Which solvable potential comes closest to the attractive Hellmann potential?

In the continuum in three dimensions, H = −½∇² + V(r) in atomic units, with V(r) = −(1 + 10e^(−2r))/r. With n radial nodes, bound the levels (n = 0, ℓ = 0), (n = 0, ℓ = 1), (n = 1, ℓ = 0) and (n = 2, ℓ = 0) by pointwise comparison with solvable potentials. Errors, in brackets, are relative to the binding energy.

Bounds are rounded outwards (lower ones down, upper ones up). Errors and the gap come from the printed numbers.

Let U be V plus the centrifugal term. If U − W ≥ c everywhere, min–max puts each level above c plus W's level, and U − W ≤ c puts it below. Each c is proved in interval arithmetic, for rounded parameters. Only some of the forms tried are listed. On each side the last is the best, leaving aside any that barely improves on a simpler one. Errors are measured from the middle of the node count's interval.

For n = 0, ℓ = 0, U = −(1 + 10e^(−2r))/r, and a validated node count gives −42.9562 < E < −42.9561.
- The Coulomb form, W = ½[s(s − 1)/r² − b/r], has the level ½[−b²/(2n + 2s)²]. With s = 1 and b = 22: W = −11/r and U − W ≥ 0, tightest at r = ∞. Adding ½[−(22/2)²] ≈ −60.50 gives E ≥ −60.5 (41%).
- Kratzer, with s = 0.93 and b = 18.8: W = −0.03255/r² − 9.4/r and U − W ≥ −0.47, tightest at r ≈ 0.042 and ∞. Adding ½[−(18.8/1.86)²] ≈ −51.08 gives E ≥ −51.6 (20%).
- The Eckart form, W = ½[s(s − 1)α²/sinh²(αr) − bα coth(αr)], has the level ½[−b²/(2n + 2s)² − α²(n + s)²] if b > 2α(n + s)². With α = 2.1, s = 1 and b = 22: W = −23.1 coth(2.1r) and U − W ≥ 19.6788, tightest at r ≈ 0.18. Adding ½[−(22/2)² − 2.1²] ≈ −62.7050 gives E ≥ −43.027 (0.16%).
- Coulomb, with s = 1 and b = 21.7: W = −10.85/r and U − W ≤ 16.638, tightest at r ≈ 0.092. Adding ½[−(21.7/2)²] ≈ −58.861 gives E ≤ −42.22 (1.7%).
- Eckart, with α = 1.7, s = 1 and b = 21.9: W = −18.615 coth(1.7r) and U − W ≤ 18.701, tightest at r ≈ 0.082. Adding ½[−(21.9/2)² − 1.7²] ≈ −61.396 gives E ≤ −42.69 (0.62%).
- From above, the search found no gain from moving s away from 1 in the Coulomb form.
The gap is 0.78%. This is how far the two best curves lie from U:
r | 0.026 | 0.061 | 0.12 | 0.22 | 0.35
probability inside r | 2% | 15% | 48% | 85% | 98%
Eckart, below | 0.230 | 0.135 | 0.034 | 0.009 | 0.170
Eckart, above | 0.861 | 0.050 | 0.074 | 0.449 | 0.853

For n = 0, ℓ = 1, U = −(1 + 10e^(−2r))/r + 1/r², and a validated node count gives −2.2980 < E < −2.2979.
- Eckart, with α = 1.7, s = 1.97 and b = 20.6: W = 2.7612505/sinh²(1.7r) − 17.51 coth(1.7r) and U − W ≥ 16.9296, tightest at r ≈ 0.71. Adding ½[−(20.6/3.94)² − 3.349²] ≈ −19.2761 gives E ≥ −2.347 (2.1%).
- Coulomb, with s = 2 and b = 17.2: W = 1/r² − 8.6/r and U − W ≤ 7.86, tightest at r ≈ 0.47. Adding ½[−(17.2/4)²] ≈ −9.245 gives E ≤ −1.38 (40%).
- Eckart, with α = 1.5, s = 2 and b = 20.2: W = 2.25/sinh²(1.5r) − 15.15 coth(1.5r) and U − W ≤ 15.184, tightest at r ≈ 0.44. Adding ½[−(20.2/4)² − 3²] ≈ −17.251 gives E ≤ −2.06 (10%).

For n = 1, ℓ = 0, U = −(1 + 10e^(−2r))/r, and a validated node count gives −3.151 < E < −3.150.
- Eckart, with α = 1.7, s = 0.99 and b = 21.6: W = −0.0143055/sinh²(1.7r) − 18.36 coth(1.7r) and U − W ≥ 17.159, tightest at r ≈ 0.68. Adding ½[−(21.6/3.98)² − 3.383²] ≈ −20.4492 gives E ≥ −3.30 (4.7%).
- Coulomb, with s = 1 and b = 17.2: W = −8.6/r and U − W ≤ 7.86, tightest at r ≈ 0.47. Adding ½[−(17.2/4)²] ≈ −9.245 gives E ≤ −1.38 (56%).
- Eckart, with α = 1.4, s = 1 and b = 20.3: W = −14.21 coth(1.4r) and U − W ≤ 14.246, tightest at r ≈ 0.37 and ∞. Adding ½[−(20.3/4)² − 2.8²] ≈ −16.798 gives E ≤ −2.55 (19%).

For n = 2, ℓ = 0, U = −(1 + 10e^(−2r))/r, and a validated node count gives −0.2234 < E < −0.2233.
- Eckart, with α = 1.1, s = 0.96 and b = 20.4: W = −0.023232/sinh²(1.1r) − 11.22 coth(1.1r) and U − W ≥ 10.8843, tightest at r ≈ 2.4. Adding ½[−(20.4/5.92)² − 3.256²] ≈ −11.2380 gives E ≥ −0.354 (58%).
- Coulomb, with s = 1 and b = 2: W = −1/r and U − W ≤ 0, tightest at r = ∞. Adding ½[−(2/6)²] ≈ −0.0556 gives E ≤ −0.055 (75%).

By these comparisons, the step from (n = 1, ℓ = 0) up to (n = 0, ℓ = 1) is between 0.2 and 1.3, which proves their order.